CO₃²⁹⁺ as a chain with a short middle bond, lowest π state: a lower bound from the local energy, built term by term

An electron moves around these fixed nuclei, with positions (x, y, z) in bohr:
  1: charge 6 at (0, 0, −1.052)
  2: charge 8 at (0, 0, −0.402)
  3: charge 8 at (0, 0, 0.098)
  4: charge 8 at (0, 0, 0.748)
E is the lowest level that is odd in x. In atomic units, without the constant repulsion between the nuclei, H = −∇²/2 + V, where V is the sum over the nuclei of −(charge)/(distance from the nucleus). The lowest such state is χ = x times a positive function, as it has no nodes beyond those that its symmetry forces. Since ∇²χ = 0, ∇²(χf) = χΔf, where Δf = ∇²f + 2∇χ·∇f/χ.
A variational calculation with many Gaussians gives E ≈ −37.67 (computed). The task is to prove a lower bound without a basis set.

Terms that are alike share a coefficient, and are written as sums:
  Σ is over all the nuclei
  Σ_A is over nucleus 1
  Σ_B is over nucleus 2
  Σ_C is over nucleus 3
  Σ_D is over nucleus 4
  Σ_K is over the pair (2, 3), 0.50 apart
  Σ_L is over the pair (1, 2), 0.65 apart
  Σ_M is over the pair (3, 4), 0.65 apart
Inside a sum, a is the electron's distance from the first nucleus and b from the second. So |∇a| = 1 and Δa = 4/a, and c = ∇a·∇b is the cosine of the angle between the directions to the two nuclei. Also r² = x² + y² + z².

The local energy of φ = χ exp(−S) is
  W = Hφ/φ = V + ΔS/2 − |∇S|²/2.
For any state ψ of this symmetry, integration by parts gives ⟨ψ|H − W|ψ⟩ = ∫|∇ψ − ψ∇φ/φ|²/2 ≥ 0, so E ≥ inf W (Barta's inequality). Here S must be finite inside the region. It may have cusps, but no kink across a surface, which would add a delta function to W. W is concave in the coefficients of S, so optimizing them is a convex problem with one constraint for each configuration, and only a few constraints are active. Adding a multiple of f to S changes W at the rate Δf/2 − ∇S·∇f. It can raise the best bound by at most its coefficient times the sum of these rates, weighted by the active constraints' Lagrange multipliers. Limits are for ε → 0⁺. Where W diverges, the constraint is that its leading coefficient is not negative, and the rates are those of that coefficient. The rates use the printed coefficients. Multipliers and optimized values are only computed. The multipliers add up to 1, apart from those where W diverges, and negligible ones are left out. “Proved” means that W ≥ the bound was verified for all configurations by interval arithmetic on boxes, with 1/r as a coordinate far away, and with each pole bounded through its coefficient. Proved bounds are rounded down, and the gaps and their percentages come from the bounds and E as printed.

Start with S = α Σ_A(a) + β Σ_B(a) + γ Σ_C(a) + δ Σ_D(a), a product of orbitals on all the nuclei. W's poles at the nuclei must not be negative, so α ≥ 3, β ≥ 4, γ ≥ 4 and δ ≥ 4. But far away all the ∇a are parallel, so |∇S|² tends to at least 225, and the best bound is only −225/2. S needs each cusp only near its own nucleus.

Each new term comes from a scan of simple ones, with additive constants sized from the variational calculation. Every candidate in turn is added, with all the coefficients roughly optimized, and one is picked by how close its bound comes to the computed E, with a penalty for a long formula. The other candidates shown are sampled afterwards, favouring those that gain, but leaving out any that beat it or nearly tie. Pairs of the candidates shown are tried too, though some may be skipped. A pair is kept only if it looks clearly better than those tried that include the term picked and have no tiny coefficient. The search also tries dropping a term that it added earlier. These tries are reported only when they are adopted.

Round 1. About 350 candidates are tried for a term ηf, including these:
  f = Σ_M(1/(a + b)), Δf = Σ_M(−4/(a(a + b)²) − 4/(b(a + b)²) + 4(1 + c)/(a + b)³).
  f = z²/√(0.05 + r²), Δf = −9z²/((0.05 + r²)√(0.05 + r²)) + 3r²z²/((0.05 + r²)²√(0.05 + r²)) + 2/√(0.05 + r²).
  f = ln(Σ(exp(−4a))), for which, with m for the sum, ∇m = Σ((−4 exp(−4a))∇a), Δm = Σ((16 − 16/a) exp(−4a)) and Δf = Δm/m − |∇m|²/m².
  f = Σ_B(1/(0.5 + a²)), Δf = Σ_B(8a²/(0.5 + a²)³ − 10/(0.5 + a²)²).
With all the coefficients optimized again:
  f | best η | bound
  Σ_M(1/(a + b)) | −3.4 | −87.7
  z²/√(0.05 + r²) | no gain (meaning under about 1% of what is left to gain)
  ln(Σ(exp(−4a))) | −0.89 | −38.5
  Σ_B(1/(0.5 + a²)) | no gain
Keep ln(Σ(exp(−4a))), so that S = α Σ_A(a) + β Σ_B(a) + γ Σ_C(a) + δ Σ_D(a) + η ln(Σ(exp(−4a))).
With η = −0.89, δ = 1, γ = 1.1, β = 1.37 and α = 0.55, E ≥ −38.5 is proved, which leaves a gap of 0.83 to the computed E.
At the optimum, the active constraints are:
  (1) (0.36, 0, −0.09), 0.41 from nucleus 3: multiplier 0.87
  (2) (0, 0, 0.99), 0.24 from nucleus 4: multiplier 0.07
  (3) (0, 0, −0.56), 0.16 from nucleus 2: multiplier 0.05
  (4) (0, 0, 0.16), 0.062 from nucleus 3: multiplier 0.01

Round 2. About 310 candidates are tried for a term ζf, including these:
  f = ln(Σ_A(exp(−5a)) + Σ_B(exp(−5a)) + 30 Σ_C(exp(−5a)) + Σ_D(exp(−5a))).
  f = ln(5 Σ_A(exp(−5a)) + Σ_B(exp(−5a)) + Σ_C(exp(−5a)) + Σ_D(exp(−5a))).
  f = ln(Σ_A(exp(−4a)) + 30 Σ_B(exp(−4a)) + Σ_C(exp(−4a)) + Σ_D(exp(−4a))).
  f = Σ_L((a − b)³), Δf = Σ_L(−12a²/b + 48a + 12b²/a − 48b − 12ac + 12bc).
  f = Σ_K(a/(a + b)), Δf = Σ_K(4/(a(a + b)) − 2(3 + c)/(a + b)² − 4a/(b(a + b)²) + 4a(1 + c)/(a + b)³).
With all the coefficients optimized again:
  f | rates at (1), (2), (3), (4) | weighted sum | best ζ | bound
  ln(Σ_A(exp(−5a)) + Σ_B(exp(−5a)) + 30 Σ_C(exp(−5a)) + Σ_D(exp(−5a))) | −0.30, 13, −3.1, −140 | −0.91 | −0.34 | −38.21
  ln(5 Σ_A(exp(−5a)) + Σ_B(exp(−5a)) + Σ_C(exp(−5a)) + Σ_D(exp(−5a))) | 4.5, −2.2, −27, −120 | 1.2 | 0.32 | −38.28
  ln(Σ_A(exp(−4a)) + 30 Σ_B(exp(−4a)) + Σ_C(exp(−4a)) + Σ_D(exp(−4a))) | −0.11, 4.6, −30, −17 | −1.4 | −0.13 | −38.38
  Σ_L((a − b)³) | 0.35, −0.58, 4.6, −2.4 | 0.47 | 0.51 | −38.36
  Σ_K(a/(a + b)) | 0.14, 0.46, 6.1, −36 | 0.099 | no gain
Keep ln(Σ_A(exp(−5a)) + Σ_B(exp(−5a)) + 30 Σ_C(exp(−5a)) + Σ_D(exp(−5a))), so that S = α Σ_A(a) + β Σ_B(a) + γ Σ_C(a) + δ Σ_D(a) + η ln(Σ(exp(−4a))) + ζ ln(Σ_A(exp(−5a)) + Σ_B(exp(−5a)) + 30 Σ_C(exp(−5a)) + Σ_D(exp(−5a))).
With ζ = −0.3, η = −0.767, δ = 1.03, γ = 0.04, β = 1.23 and α = 0.85, E ≥ −38.24 is proved, which leaves a gap of 0.57.
At the optimum, the active constraints are:
  (1) (0.39, 0, −0.15), 0.46 from nuclei 2 and 3: multiplier 0.43
  (2) (0.29, 0, −0.36), 0.29 from nucleus 2: multiplier 0.36
  (3) (0.34, 0, 0.17), 0.35 from nucleus 3: multiplier 0.1
  (4) (0, 0, 1.11), 0.36 from nucleus 4: multiplier 0.06
  (5) (0, 0, 0.22), 0.12 from nucleus 3: multiplier 0.05

Round 3. About 290 candidates are tried for a term κf, including these:
  f = Σ_B(ln(0.05 + a²)), Δf = Σ_B(10/(0.05 + a²) − 4a²/(0.05 + a²)²).
  f = ln(Σ_A(exp(−4a)) + 0.2 Σ_B(exp(−4a)) + Σ_C(exp(−4a)) + Σ_D(exp(−4a))).
  f = Σ_B(√(0.5 + a²)), Δf = Σ_B(5/√(0.5 + a²) − a²/((0.5 + a²)√(0.5 + a²))).
  f = Σ_M(1/(0.5 + ab)), Δf = Σ_M(−4a/(b(0.5 + ab)²) − 4b/(a(0.5 + ab)²) − 2c/(0.5 + ab)² + 2a²/(0.5 + ab)³ + 2b²/(0.5 + ab)³ + 4abc/(0.5 + ab)³).
  f = ln(Σ(1/(2 + a)⁴)), for which, with m for the sum, ∇m = Σ((−4/(2 + a)⁵)∇a), Δm = Σ(20/(2 + a)⁶ − 16/(a(2 + a)⁵)) and Δf = Δm/m − |∇m|²/m².
  f = ln(Σ_A(exp(−4a)) + 5 Σ_B(exp(−4a)) + Σ_C(exp(−4a)) + Σ_D(exp(−4a))).
  f = ln(Σ(a)), for which, with m for the sum, ∇m = Σ((1)∇a), Δm = Σ(4/a) and Δf = Δm/m − |∇m|²/m².
With all the coefficients optimized again:
  f | rates at (1), (2), (3), (4), (5) | weighted sum | best κ | bound
  Σ_B(ln(0.05 + a²)) | −3.0, 6.2, −5.0, −8.7, −6.1 | −0.39 | −0.14 | −38.18
  ln(Σ_A(exp(−4a)) + 0.2 Σ_B(exp(−4a)) + Σ_C(exp(−4a)) + Σ_D(exp(−4a))) | 4.1, 1.5, 0.57, 9.8, −39 | 1.0 | 0.32 | −38.02
  Σ_B(√(0.5 + a²)) | 0.32, 1.3, −0.57, −5.7, −0.71 | 0.17 | 1.2 | −38.09
  Σ_M(1/(0.5 + ab)) | 2.0, 1.7, −0.14, 7.3, −19 | 0.95 | 0.27 | −38.11
  ln(Σ(1/(2 + a)⁴)) | 1.29, −0.732, 0.786, 5.52, −11.5 | 0.13 | 0.63 | −38.15
  ln(Σ_A(exp(−4a)) + 5 Σ_B(exp(−4a)) + Σ_C(exp(−4a)) + Σ_D(exp(−4a))) | 2.5, −6.1, 4.4, 10, −23 | −1.2 | −0.085 | −38.18
  ln(Σ(a)) | −0.69, 0.68, −0.65, −4.5, 5.8 | −0.097 | −0.36 | −38.19
Keep ln(Σ_A(exp(−4a)) + 0.2 Σ_B(exp(−4a)) + Σ_C(exp(−4a)) + Σ_D(exp(−4a))), so that S = α Σ_A(a) + β Σ_B(a) + γ Σ_C(a) + δ Σ_D(a) + η ln(Σ(exp(−4a))) + ζ ln(Σ_A(exp(−5a)) + Σ_B(exp(−5a)) + 30 Σ_C(exp(−5a)) + Σ_D(exp(−5a))) + κ ln(Σ_A(exp(−4a)) + 0.2 Σ_B(exp(−4a)) + Σ_C(exp(−4a)) + Σ_D(exp(−4a))).
With κ = 0.3, ζ = −0.66, η = −0.87, δ = 1.18, γ = −1.059, β = 1.03 and α = 1.07, E ≥ −38.04 is proved, which leaves a gap of 0.37.
At the optimum, the active constraints are:
  (1) (0.42, 0, 0.12), 0.42 from nucleus 3: multiplier 0.492
  (2) (0.31, 0, −0.08), 0.36 from nucleus 3: multiplier 0.24
  (3) (0.31, 0, −0.54), 0.34 from nucleus 2: multiplier 0.17
  (4) (0.17, 0, −0.35), 0.18 from nucleus 2: multiplier 0.09
  (5) (0.19, 0, 1.15), 0.44 from nucleus 4: multiplier 0.008
  (6) (ε, 0, 0.098), on nucleus 3: εW → 2γ − 6.56η − 9.96ζ − 7.2κ − 8 (to three digits), multiplier 0.24

Round 4. About 270 candidates are tried for a term νf, including these:
  f = Σ_K(1/(a² + b²)), Δf = Σ_K(−20/(a² + b²)² + 8a²/(a² + b²)³ + 8b²/(a² + b²)³ + 16abc/(a² + b²)³).
  f = Σ_K(ab/(1 + a + b)), Δf = Σ_K(4a/(b(1 + a + b)) + 4b/(a(1 + a + b)) + 2c/(1 + a + b) − 2a(3 + c)/(1 + a + b)² − 2b(3 + c)/(1 + a + b)² + 4ab(1 + c)/(1 + a + b)³).
  f = ln(Σ_A(exp(−2a)) + Σ_B(exp(−2a)) + 0.03 Σ_C(exp(−2a)) + Σ_D(exp(−2a))).
  f = ln(0.03 Σ_A(exp(−4a)) + Σ_B(exp(−4a)) + Σ_C(exp(−4a)) + Σ_D(exp(−4a))).
  f = z²/(0.1 + r²)², Δf = 2/(0.1 + r²)² − 36z²/(0.1 + r²)³ + 24r²z²/(0.1 + r²)⁴.
  f = Σ_M(1/(0.05 + ab)), Δf = Σ_M(−4a/(b(0.05 + ab)²) − 4b/(a(0.05 + ab)²) − 2c/(0.05 + ab)² + 2a²/(0.05 + ab)³ + 2b²/(0.05 + ab)³ + 4abc/(0.05 + ab)³).
  f = Σ_D(a²/(1 + a)), Δf = Σ_D(10/(1 + a) − 8a/(1 + a)² + 2a²/(1 + a)³).
With all the coefficients optimized again:
  f | rates at (1), (2), (3), (4), (5), (6) | weighted sum | best ν | bound
  Σ_K(1/(a² + b²)) | 19, 11, 18, −31, 2.9, 0 | 12 | 0.00096 | −38.01
  Σ_K(ab/(1 + a + b)) | −0.48, 0.28, −0.11, 1.8, −2.8, 0.67 | 0.11 | 0.40 | −38.00
  ln(Σ_A(exp(−2a)) + Σ_B(exp(−2a)) + 0.03 Σ_C(exp(−2a)) + Σ_D(exp(−2a))) | 2.85, −0.395, −1.09, −9.96, 7.12, −0.156 | 0.25 | 0.088 | −38.01
  ln(0.03 Σ_A(exp(−4a)) + Σ_B(exp(−4a)) + Σ_C(exp(−4a)) + Σ_D(exp(−4a))) | 5.92, −0.971, 1.41, −20.5, 13.6, −6.61 | −0.40 | −0.34 | −37.98
  z²/(0.1 + r²)² | 8.1, 20, 0.83, −44, 4.8, 0 | 5.0 | 0.0020 | −38.01
  Σ_M(1/(0.05 + ab)) | 22, 14, 7.5, 3.6, 34, −520 | −110 | −0.0014 | −37.99
  Σ_D(a²/(1 + a)) | 0.58, 0.47, −1.9, 0.32, −1.3, 0 | 0.094 | 1.1 | −37.91
Keep Σ_D(a²/(1 + a)), so that S = α Σ_A(a) + β Σ_B(a) + γ Σ_C(a) + δ Σ_D(a) + η ln(Σ(exp(−4a))) + ζ ln(Σ_A(exp(−5a)) + Σ_B(exp(−5a)) + 30 Σ_C(exp(−5a)) + Σ_D(exp(−5a))) + κ ln(Σ_A(exp(−4a)) + 0.2 Σ_B(exp(−4a)) + Σ_C(exp(−4a)) + Σ_D(exp(−4a))) + ν Σ_D(a²/(1 + a)).
With ν = 1.1, κ = 0.3, ζ = −0.6, η = −0.901, δ = 0.48, γ = −0.857, β = 0.92 and α = 1.204, E ≥ −37.92 is proved, which leaves a gap of 0.25.

So far, S = 1.204 Σ_A(a) + 0.92 Σ_B(a) − 0.857 Σ_C(a) + 0.48 Σ_D(a) − 0.901 ln(Σ(exp(−4a))) − 0.6 ln(Σ_A(exp(−5a)) + Σ_B(exp(−5a)) + 30 Σ_C(exp(−5a)) + Σ_D(exp(−5a))) + 0.3 ln(Σ_A(exp(−4a)) + 0.2 Σ_B(exp(−4a)) + Σ_C(exp(−4a)) + Σ_D(exp(−4a))) + 1.1 Σ_D(a²/(1 + a))
gives E ≥ −37.92. The gap is 0.66% of the binding energy, −E.

The search went further. Those steps are left out, as each gained little or was not proved, but they did lead to a better bound. The best one proved is E ≥ −37.89, which leaves a gap of 0.22, and comes from
  S = 1.153 Σ_A(a) + 0.897 Σ_B(a) − 0.818 Σ_C(a) + 0.38 Σ_D(a) − 1.156 ln(Σ(exp(−4a))) − 0.57 ln(Σ_A(exp(−5a)) + Σ_B(exp(−5a)) + 30 Σ_C(exp(−5a)) + Σ_D(exp(−5a))) + 0.3 ln(Σ_A(exp(−4a)) + 0.2 Σ_B(exp(−4a)) + Σ_C(exp(−4a)) + Σ_D(exp(−4a))) + 1.25 Σ_D(a²/(1 + a)) + 0.17 ln(Σ_A(exp(−5a)) + Σ_B(exp(−5a)) + Σ_C(exp(−5a)) + 2 Σ_D(exp(−5a))).